Six quantum particles joined as a network of 7 bonds: bounds from springs

Six distinguishable particles of mass 1 move in the one-dimensional continuum at zero total momentum. They are bonded along 12, 13, 14, 23, 45, 46, 56, and H = Σpᵢ²/2mᵢ + Σ_bonds v(r), with ħ = 1. Bound the ground-state energy E for v = ln r and v = r^(3/2).

Bounds are rounded outwards (lower ones down, upper ones up), and the constants in their formulas in the safe direction. Percentages come from the printed numbers.

If the kinetic energy is at least Σap², with each p conjugate to its bond, then E is at least the sum of the lowest levels e(a) of ap² + v. The naive split divides each particle's 1/2m equally among its bonds. Any springs kr²/2 on the bonds give a split that wastes nothing: if their ground state has ⟨r²⟩ = (1/2)D on a bond, then a = kD²/2 and p = Σₗ⟨rₗ·r⟩pₗ/⟨r²⟩ (optimized Hall–Post). In the tables D, a and e are rounded down in turn, and sums count each bond of a row. For k = 1 the normal modes' z = ω² solve (z − 3)³(z² − 5z + 2) = 0, and are 0.438, 3, 3, 3, 4.56, so Σω = ΣD ≈ 7.99.
bonds | naive a | D | a
12, 13, 45, 46 | 1/6 + 1/4 = 5/12 | 1.1161052 | 0.6228454
14 | 1/6 + 1/6 = 1/3 | 1.2202629 | 0.7445207
23, 56 | 1/4 + 1/4 = 1/2 | 1.1547005 | 0.6666666

For v = ln r, scaling gives e(a) ≥ −0.529838 + (ln a)/2. The best springs obey k ∝ 1/D, solved by iteration (0.04 s) and rounded.
bond | naive e | e at k = 1 | tuned k | D | a | e
12 (×4) | −0.9676 | −0.7666 | 1 | 1.12313 | 0.63071 | −0.7603
14 | −1.0792 | −0.6774 | 0.87 | 1.29448 | 0.72892 | −0.6880
23 (×2) | −0.8765 | −0.7326 | 0.96 | 1.17041 | 0.65753 | −0.7395
Summing over bonds gives E ≥ −6.7026 (naive), −5.2090 (k = 1) and −5.2082 (tuned k). Parabolas α + 3.17 kr²/2 that touch v lie above it, so envelope theory gives Σα + (1/2)Σω ≤ −7.4276 + 3.9330 × √3.17, and E ≤ −0.4250. A Gaussian with variances sD has ⟨H⟩ ≤ 0.98325/s + 3.5 ln s − 3.9276, so E ≤ −4.8713 at s = 0.281. Write it as exp(−ρ²/4s). Any function of this hyperradius ρ sees at most −0.78660∇² + 7 ln ρ − 8.8146 in 5 dimensions, the operator that reproduces those terms, so E ≤ −4.9774. A sum of 50 Gaussians reaches −5.1076 (13 s).
Thus −5.2082 ≤ E ≤ −5.1076. Relative to ⟨T⟩ = 3.5, the three splits fall short by 46%, 2.9% and 2.9%, and the envelope misses by 134%. Tuning the springs closes under 1% of the gap left at k = 1.

For v = r^(3/2), scaling gives e(a) ≥ 1.00118 a^(3/7). The best springs obey k ∝ 1/D^(1/4), solved by iteration (0.05 s) and rounded.
bond | naive e | e at k = 1 | tuned k | D | a | e
12 (×4) | 0.6879 | 0.817314 | 1 | 1.1175319 | 0.6244387 | 0.818210
14 | 0.6252 | 0.882271 | 0.98 | 1.2307854 | 0.7422680 | 0.881126
23 (×2) | 0.7438 | 0.841481 | 0.99 | 1.1585688 | 0.6644294 | 0.840269
Summing over bonds gives E ≥ 4.8644 (naive), 5.834489 (k = 1) and 5.834504 (tuned k). Parabolas α + 1.88 kr²/2 that touch v lie above it, so envelope theory gives Σα + (1/2)Σω ≤ 0.9046 + 3.9852 × √1.88, and E ≤ 6.3689. A Gaussian with variances sD has ⟨H⟩ ≤ 0.996283/s + 6.66497 s^(3/4), so E ≤ 5.8430 at s = 0.398. Functions of its hyperradius see at most −0.797027∇² + 2.06657 ρ^(3/2) in 5 dimensions, so E ≤ 5.8397. A sum of 50 Gaussians reaches 5.8369 (15 s).
Thus 5.834504 ≤ E ≤ 5.8369. Relative to the best upper bound, the three splits fall short by 17%, 0.041% and 0.041%, and the envelope misses by 9.1%. Tuning the springs closes under 1% of the gap left at k = 1.